Pairing of 14 active neutrons in the orbits above ⁹⁰Zr: quasi-spin bounds

Above a frozen core, the model keeps four levels (d5/2, s1/2, d3/2, g7/2) at ε = 0, 1.2, 2, 2.2 MeV, with room for Ω = 3, 1, 2, 4 time-reversed pairs. All 14 neutrons are paired (seniority 0). With p_j pairs in level j, and S₊ = Σ S_j₊ creating a pair in any state,
H = 2.4 p₂ + 4 p₃ + 4.4 p₄ − G S₊S₋, G = 0.1 MeV.
Bound the lowest energy E in this sector.

Bounds are rounded outwards (lower ones down, upper ones up), and the terms that go into them to the safe side. Gaps come from the printed numbers, unless stated otherwise.

The levels are quasi-spins 3/2, 1/2, 1, 2, with S_j₊S_j₋ = p_j(Ω_j − p_j + 1). The Fermi sea p = (3, 1, 2, 1) gives E ≤ 14.8 − 0.1·(3·1 + 1·1 + 2·1 + 1·4) = 13.8. The total quasi-spin is ≤ 5, so its Casimir gives S₊S₋ ≤ 7·4 = 28 and E ≥ 14.8 − 0.1·28 = 12. The state φ that attains 28 fills each level to 7/10, and has energy (7/10)·28 − 2.8 ≤ 16.800.

Schur complement. The state φ draws 7 of 10 places without replacement, so its energy variance is (7·3/9)·[115.2/10 − (28/10)²] ≤ 8.5867. Orthogonal to φ the quasi-spin is ≤ 4, so S₊S₋ ≤ 6·3 and H ≥ 14.8 − 0.1·18 = 13. The lower root of (16.8 − E)(13 − E) = 8.5867 gives E ≥ 11.407.

Two-level pieces. Write H as a sum of three pieces, each with one step of the spectrum and a share of G, so that E is at least the sum of their minima. With q pairs above level k, a piece is tridiagonal in q, for two quasi-spins that Perron–Frobenius makes maximal.
k | piece | quasi-spins | q | lowest ≥
1 | 2.4 q − 0.014 S₊S₋ | 3/2, 7/2 | 4 to 7 | 9.3303
2 | 1.6 q − 0.056 S₊S₋ | 2, 3 | 3 to 6 | 3.8055
3 | 0.4 q − 0.03 S₊S₋ | 3, 2 | 1 to 4 | −0.0243
Piece 1 has diagonal (9.334, 11.734, 14.19, 16.702) and off-diagonal −0.014·(√45, √48, √21). Shifted by −9.3303, its pivots are 0.00370, 0.0199, 4.39, 7.4 > 0.
Piece 2 has diagonal (3.904, 5.392, 7.104, 9.04) and off-diagonal −0.056·(√48, √60, 6). Shifted by −3.8055, its pivots are 0.0985, 0.0583, 0.0709, 3.6 > 0.
Piece 3 has diagonal (0.1, 0.32, 0.66, 1.12) and off-diagonal −0.03·(6, √60, √48). Shifted by 0.0243, its pivots are 0.124, 0.0836, 0.0387, 0.027 > 0.
Summing all three, E ≥ 13.111.

Cauchy–Schwarz. Here the hole ordering S₊S₋ = S₋S₊ + 4 does better. With weights w = 0.065, 0.045, 0.319, 0.571 of sum 1, S₋S₊ ≤ Σ S_j₋S_j₊/w_j, so H ≥ Σ f_j(p_j) − 0.4 with convex f_j:
f₁ = −(0.1/0.065)(p + 1)(3 − p), increments −1.538, 1.538, 4.615
f₂ = 2.4 p − (0.1/0.045)(p + 1)(1 − p), increments 4.622
f₃ = 4 p − (0.1/0.319)(p + 1)(2 − p), increments 4.000, 4.627
f₄ = 4.4 p − (0.1/0.571)(p + 1)(4 − p), increments 4.050, 4.400, 4.750, 5.101
The 7 smallest increments end at 4.622 (next: 4.627) and give p = (3, 1, 1, 2), so E ≥ 0 + 2.4 + 3.373 + 7.7492 − 0.4 ≥ 13.122.

Barta. No off-diagonal element of H is positive, so E is at least the least local energy Hψ/ψ of any ψ > 0. With the amplitude Π x_j^p_j on each placement of the 7 pairs, Hψ/ψ = Σ 2ε_j p_j − G[7 + (Σ p_j/x_j)(Σ (Ω_j − p_j) x_j)]. For x = 1, 0.5517, 0.2032, 0.1154, the five lowest of the 15 fillings p and the highest are
(1, 0, 2, 4): 25.6 − 0.1·(7 + 45.5046·2.5517) ≥ 13.288
(3, 0, 0, 4): 17.6 − 0.1·(7 + 37.6621·0.9581) ≥ 13.291
(3, 1, 0, 3): 15.6 − 0.1·(7 + 30.8092·0.5218) ≥ 13.292
(3, 1, 2, 1): 14.8 − 0.1·(7 + 23.3207·0.3462) ≥ 13.292
(3, 1, 1, 2): 15.2 − 0.1·(7 + 27.0649·0.434) ≥ 13.325
(1, 1, 2, 3): 23.6 − 0.1·(7 + 38.6517·2.1154) ≥ 14.723
So E ≥ 13.288.

The projected BCS state (S₁₊ + 0.48 S₂₊ + 0.15 S₃₊ + 0.081 S₄₊)⁷|0⟩/7! has a squared norm of about 6.31×10⁻⁶, the t⁷ coefficient of (1 + t)³ (1 + 0.2304 t) (1 + 0.0225 t)² (1 + 0.006561 t)⁴. It has ⟨p⟩ ≈ 2.98, 0.971, 1.48, 1.57 and, from unrounded values, Σ 2ε_j⟨p_j⟩ ≤ 15.157704 and ⟨S₊S₋⟩ ≥ 18.012128, so E ≤ 15.157704 − 0.1·18.012128 ≤ 13.35650. Barta's least and greatest local energies Hψ/ψ for a converged ψ > 0 (15 components, 10 ms) give 13.35557 ≤ E ≤ 13.35558, with ⟨p⟩ ≈ 2.98, 0.971, 1.46, 1.59. That upper bound is a gain of 0.44442 MeV on the sea, of which this projected state misses 0.21%.

The column G = 0.1 gives the gap from each lower bound above to 13.35558, as a share of that gain. The other two use their own gains, and retuned, unrounded bounds.
method | G = 0.025 | G = 0.1 | G = 0.4 | time
Casimir | 1590% | 305% | 75% | <1 ms
Schur | 6040% | 438% | 40% | <1 ms
two-level pieces | 198% | 55% | 6.5% | 20 ms
Cauchy–Schwarz | 3.0% | 53% | 38% | 60 ms
Barta | 42% | 15% | 4.2% | 20 ms